Three-index conditions on a few orbitals: nitrous acid (HONO) with N–O1 at 2.3 Å, (8e, 8o)

The model geometry is planar Cs, with these bond lengths in Å: N–O1 1.34; N–O2 1.18; O1–H 0.98. Angles: O2–N–O1 114°, H–O1–N 106°. Dihedral: H–O1–N–O2 0°. From there N–O1 is set to 2.3 Å, the pieces moving rigidly. H is the Coulomb Hamiltonian of 8 electrons in the 8 natural orbitals of a ¹A′ CASSCF/def2-SVP solution, with 8 inner orbitals (7 a′, 1 a″) kept full. This finite model is defined by its integrals in double precision, and its lower bounds say nothing about the continuum.

Orbitals (Cs labels; main atomic weights):
1 (a′): σ(N–O2); O2 2p 48%, N 2p 36%
2 (a′): σ(O1–H); O1 2p 57%, H 1s 27%
3 (a″): π(N–O2); O2 2p 60%, N 2p 39%
4 (a′): σ(N–O1); O1 2p 54%, N 2p 37%
5 (a′): σ*(N–O1); O1 2p 44%, N 2p 44%
6 (a″): π*(N–O2); N 2p 60%, O2 2p 38%
7 (a′): σ*(O1–H); H 1s 56%, O1 2p 22%
8 (a′): σ*(N–O2); N 2p 34%, O2 2p 27%, N 2s 14%

The determinant Φ with occupations |22220000⟩ lies at −204.3031 hartree. E is H's lowest singlet eigenvalue, in millihartree (mEh) from there, and −E will be called the correlation energy. On which orbitals must T1 and T2′ be imposed to mend the DQG lower bound?

Energy bounds are rounded outwards (lower ones down, upper ones up). The gaps and percentages that follow come from the printed numbers.

⟨H⟩ is linear in the one- and two-electron density matrices (the moments), so its minimum under conditions that every state obeys is a lower bound, here certified in interval arithmetic. The minimizing moments are called the optimum. With annihilators a, occupations n = a†a and their total N, ⟨B†B⟩ ≥ 0 for any linear combination B of monomials aa (D), a†a† (Q) or a†a (G). For aaa (T1) or a†aa (T2), the three-electron terms cancel in ⟨B†B + BB†⟩ ≥ 0. T2′ is ⟨B†B + CC†⟩ ≥ 0, where C is of type a†aa and B adds single annihilators to it. The moments are spin-invariant, and obey the sum rules ⟨X(N − 8)⟩ = ⟨XS_z⟩ = 0 for X = 1 or a†a.

Full CI (924 ¹A′ functions) gives a state Ψ with the leading weights |22220000⟩ 0.694, |22202000⟩ 0.239, |22020200⟩ 0.024, |22002200⟩ 0.0081, |12120101⟩ 0.0078, |20220020⟩ 0.0051 and occupations 1.975, 1.975, 1.918, 1.484, 0.516, 0.082, 0.025, 0.025. Ψ proves E ≤ −264.086 and is numerically exact, so a lower bound's gap to that is its own slack. DQG gives E ≥ −272.95 in 0.8 s, a gap of 8.864 mEh, or 3.4% of the correlation energy.

Restricted to k orbitals, T1 and T2′ are matrices with one row for each operator, or k(2k² − k + 1) spin-adapted rows. The DQG optimum, with (uncertified) occupations 1.972, 1.971, 1.907, 1.488, 0.509, 0.098, 0.028, 0.027, violates them by over 10⁻⁵ on 6 of the 28 pairs, 39 of the 56 triples and 68 of the 70 quadruples of orbitals. An eigenvalue is the least value of a condition's mean square over B with coefficients of norm 1. Each line below adds the conditions on one of the most violated sets to DQG, or on all sets of a size at once, as separate matrices.
orbitals | rows | lowest eigenvalue | E ≥ | DQG gap closed
{5,8} | 14 | −0.0019 | −272.93 | 0.2%
{4,5} | 14 | −0.0017 | −272.88 | 0.8%
{1,4,5} | 48 | −0.0053 | −272.81 | 1.6%
{3,4,5} | 48 | −0.0040 | −272.81 | 1.6%
{1,2,3} | 48 | −0.0037 | −272.93 | 0.2%
{3,4,5,6} | 116 | −0.024 | −272.10 | 9.6%
{1,4,5,6} | 116 | −0.0065 | −272.67 | 3.2%
{1,2,4,5} | 116 | −0.0064 | −272.63 | 3.6%
{1,4,5,8} | 116 | −0.0064 | −272.66 | 3.3%
all pairs | 392 | – | −272.86 | 1.0%
all triples | 2688 | – | −272.39 | 6.3%
all quadruples | 8120 | – | −270.68 | 26%

Now grow the best of those quadruples, 3 [π(N–O2)], 4 [σ(N–O1)], 5 [σ*(N–O1)] and 6 [π*(N–O2)], by adding each time the orbital that exposes the lowest eigenvalue. The DQG optimum violates T1 on the set. Take B₁ = a₆↓a₆↑a₄↑ and B₂ = a₆↑a₅↓a₃↑ (braces are anticommutators).
rounded mean of | Ψ | DQG
{B₁†, B₁} = n₄↑n₆↑n₆↓ + (1−n₄↑)(1−n₆↑)(1−n₆↓) = 1 − n₄↑ − n₆↑ − n₆↓ + n₄↑n₆↑ + n₄↑n₆↓ + n₆↑n₆↓ | 0.270 | 0.260
{B₂†, B₂} = n₃↑n₅↓n₆↑ + (1−n₃↑)(1−n₅↓)(1−n₆↑) | 0.002 | 0.002
{B₁†, B₂} = −[n₆↑ + (1−n₆↑)]a†₄↑a†₆↓a₅↓a₃↑ = −a†₄↑a†₆↓a₅↓a₃↑ | −0.015 | −0.045
In the last column the cross term's size exceeds the Cauchy–Schwarz limit √(0.260×0.002) = 0.023. For B = B₁ + 4B₂, ⟨B†B + BB†⟩ = 0.260 + 16×0.002 − 8×0.045 = −0.068, against 0.182 in Ψ.
The DQG optimum violates T2′ on the set. Take B₁ = a†₅↓a₆↑a₄↓ and B₂ = a†₅↓a₅↑a₃↓.
rounded mean of | Ψ | DQG
{B₁†, B₁} = n₄↓(1−n₅↓)n₆↑ + (1−n₄↓)n₅↓(1−n₆↑) = n₅↓ − n₄↓n₅↓ + n₄↓n₆↑ − n₅↓n₆↑ | 0.276 | 0.268
{B₂†, B₂} = n₃↓n₅↑(1−n₅↓) + (1−n₃↓)(1−n₅↑)n₅↓ | 0.003 | 0.001
{B₁†, B₂} = [(1−n₅↓) + n₅↓]a†₄↓a†₆↑a₅↑a₃↓ = a†₄↓a†₆↑a₅↑a₃↓ | 0.015 | 0.045
In the last column the cross term's size exceeds the Cauchy–Schwarz limit √(0.268×0.001) = 0.016. For B = B₁ − 4B₂, ⟨B†B + BB†⟩ = 0.268 + 16×0.001 − 8×0.045 = −0.076, against 0.204 in Ψ. With 116 rows on {3,4,5,6} (0.9 s), E ≥ −272.10: 9.6% of the DQG gap is closed.

Adding orbital 1, 2, 7 or 8 would expose an eigenvalue of −0.0079, −0.012, −0.0079 or −0.0034, so 2 [σ(O1–H)] is next. The previous optimum violates T1 on the enlarged set. Take B₁ = a₃↓a₃↑a₂↑ and B₂ = a₆↓a₆↑a₂↑.
rounded mean of | Ψ | optimum
{B₁†, B₁} = n₂↑n₃↑n₃↓ + (1−n₂↑)(1−n₃↑)(1−n₃↓) = 1 − n₂↑ − n₃↑ − n₃↓ + n₂↑n₃↑ + n₂↑n₃↓ + n₃↑n₃↓ | 0.941 | 0.950
{B₂†, B₂} = n₂↑n₆↑n₆↓ + (1−n₂↑)(1−n₆↑)(1−n₆↓) | 0.044 | 0.031
{B₁†, B₂} = [n₂↑ + (1−n₂↑)]a†₃↑a†₃↓a₆↓a₆↑ = a†₃↑a†₃↓a₆↓a₆↑ | −0.178 | −0.184
In the last column the cross term's size exceeds the Cauchy–Schwarz limit √(0.950×0.031) = 0.172. For B = B₁ + 5B₂, ⟨B†B + BB†⟩ = 0.950 + 25×0.031 − 10×0.184 = −0.115, against 0.261 in Ψ.
The previous optimum violates T2′ on the enlarged set. Take B₁ = a†₃↓a₅↑a₂↑ and B₂ = a†₃↓a₅↑a₄↑.
rounded mean of | Ψ | optimum
{B₁†, B₁} = n₂↑(1−n₃↓)n₅↑ + (1−n₂↑)n₃↓(1−n₅↑) = n₃↓ − n₂↑n₃↓ + n₂↑n₅↑ − n₃↓n₅↑ | 0.0182 | 0.0092
{B₂†, B₂} = (1−n₃↓)n₄↑n₅↑ + n₃↓(1−n₄↑)(1−n₅↑) | 0.0006 | 0.0004
{B₁†, B₂} = [(1−n₃↓)n₅↑ − n₃↓(1−n₅↑)]a†₂↑a₄↑ = −(n₃↓ − n₅↑)a†₂↑a₄↑ | 0.0000 | 0.0064
In the last column the cross term's size exceeds the Cauchy–Schwarz limit √(0.0092×0.0004) = 0.0019. For B = B₁ − 2B₂, ⟨B†B + BB†⟩ = 0.0092 + 4×0.0004 − 4×0.0064 = −0.0148, against 0.0206 in Ψ. With 230 rows on {2,3,4,5,6} (1.1 s), E ≥ −271.96: 11% of the DQG gap is closed.

Adding orbital 1, 7 or 8 would expose an eigenvalue of −0.0092, −0.0067 or −0.0056, so 1 [σ(N–O2)] is next. The previous optimum violates T1 on the enlarged set. Take B₁ = a₄↓a₄↑a₁↑ and B₂ = a₅↓a₅↑a₁↑.
rounded mean of | Ψ | optimum
{B₁†, B₁} = n₁↑n₄↑n₄↓ + (1−n₁↑)(1−n₄↑)(1−n₄↓) = 1 − n₁↑ − n₄↑ − n₄↓ + n₁↑n₄↑ + n₁↑n₄↓ + n₄↑n₄↓ | 0.7342 | 0.7476
{B₂†, B₂} = n₁↑n₅↑n₅↓ + (1−n₁↑)(1−n₅↑)(1−n₅↓) | 0.2613 | 0.2432
{B₁†, B₂} = [n₁↑ + (1−n₁↑)]a†₄↑a†₄↓a₅↓a₅↑ = a†₄↑a†₄↓a₅↓a₅↑ | −0.4347 | −0.4292
In the last column the cross term's size exceeds the Cauchy–Schwarz limit √(0.7476×0.2432) = 0.4264. For B = 3B₁ + 5B₂, ⟨B†B + BB†⟩ = 9×0.7476 + 25×0.2432 − 30×0.4292 = −0.0676, against 0.0993 in Ψ.
The previous optimum violates T2′ on the enlarged set. Take B₁ = a†₁↓a₅↓a₅↑ and B₂ = a†₁↓a₄↓a₄↑.
rounded mean of | Ψ | optimum
{B₁†, B₁} = (1−n₁↓)n₅↑n₅↓ + n₁↓(1−n₅↑)(1−n₅↓) = n₁↓ − n₁↓n₅↑ − n₁↓n₅↓ + n₅↑n₅↓ | 0.7342 | 0.7494
{B₂†, B₂} = (1−n₁↓)n₄↑n₄↓ + n₁↓(1−n₄↑)(1−n₄↓) | 0.2613 | 0.2441
{B₁†, B₂} = [(1−n₁↓) + n₁↓]a†₅↑a†₅↓a₄↓a₄↑ = a†₅↑a†₅↓a₄↓a₄↑ | −0.4347 | −0.4292
In the last column the cross term's size exceeds the Cauchy–Schwarz limit √(0.7494×0.2441) = 0.4277. For B = 3B₁ + 5B₂, ⟨B†B + BB†⟩ = 9×0.7494 + 25×0.2441 − 30×0.4292 = −0.0289, against 0.0993 in Ψ. With 402 rows on {1,2,3,4,5,6} (1.9 s), E ≥ −271.10: 21% of the DQG gap is closed.

Adding orbital 7 or 8 would expose an eigenvalue of −0.0093 or −0.0075, so 7 [σ*(O1–H)] is next. With 644 rows on {1,2,3,4,5,6,7} (4.5 s), E ≥ −269.71: 37% of the DQG gap is closed.

Orbital 8 [σ*(N–O2)] comes last. With 968 rows on {1,2,3,4,5,6,7,8} (12 s), E ≥ −264.457: 96% of the DQG gap is closed, and 0.371 mEh (0.14% of the correlation energy) is left.

Leaving one orbital out loses part of the full gain, from DQG to T1 and T2′ on all orbitals:
orbital | occupation in Ψ | E ≥ | share of the full gain lost
1 [σ(N–O2)] | 1.975 | −269.94 | 65%
2 [σ(O1–H)] | 1.975 | −270.04 | 66%
3 [π(N–O2)] | 1.918 | −268.01 | 42%
4 [σ(N–O1)] | 1.484 | −269.24 | 56%
5 [σ*(N–O1)] | 0.516 | −269.34 | 57%
6 [π*(N–O2)] | 0.082 | −268.08 | 43%
7 [σ*(O1–H)] | 0.025 | −269.67 | 61%
8 [σ*(N–O2)] | 0.025 | −269.71 | 62%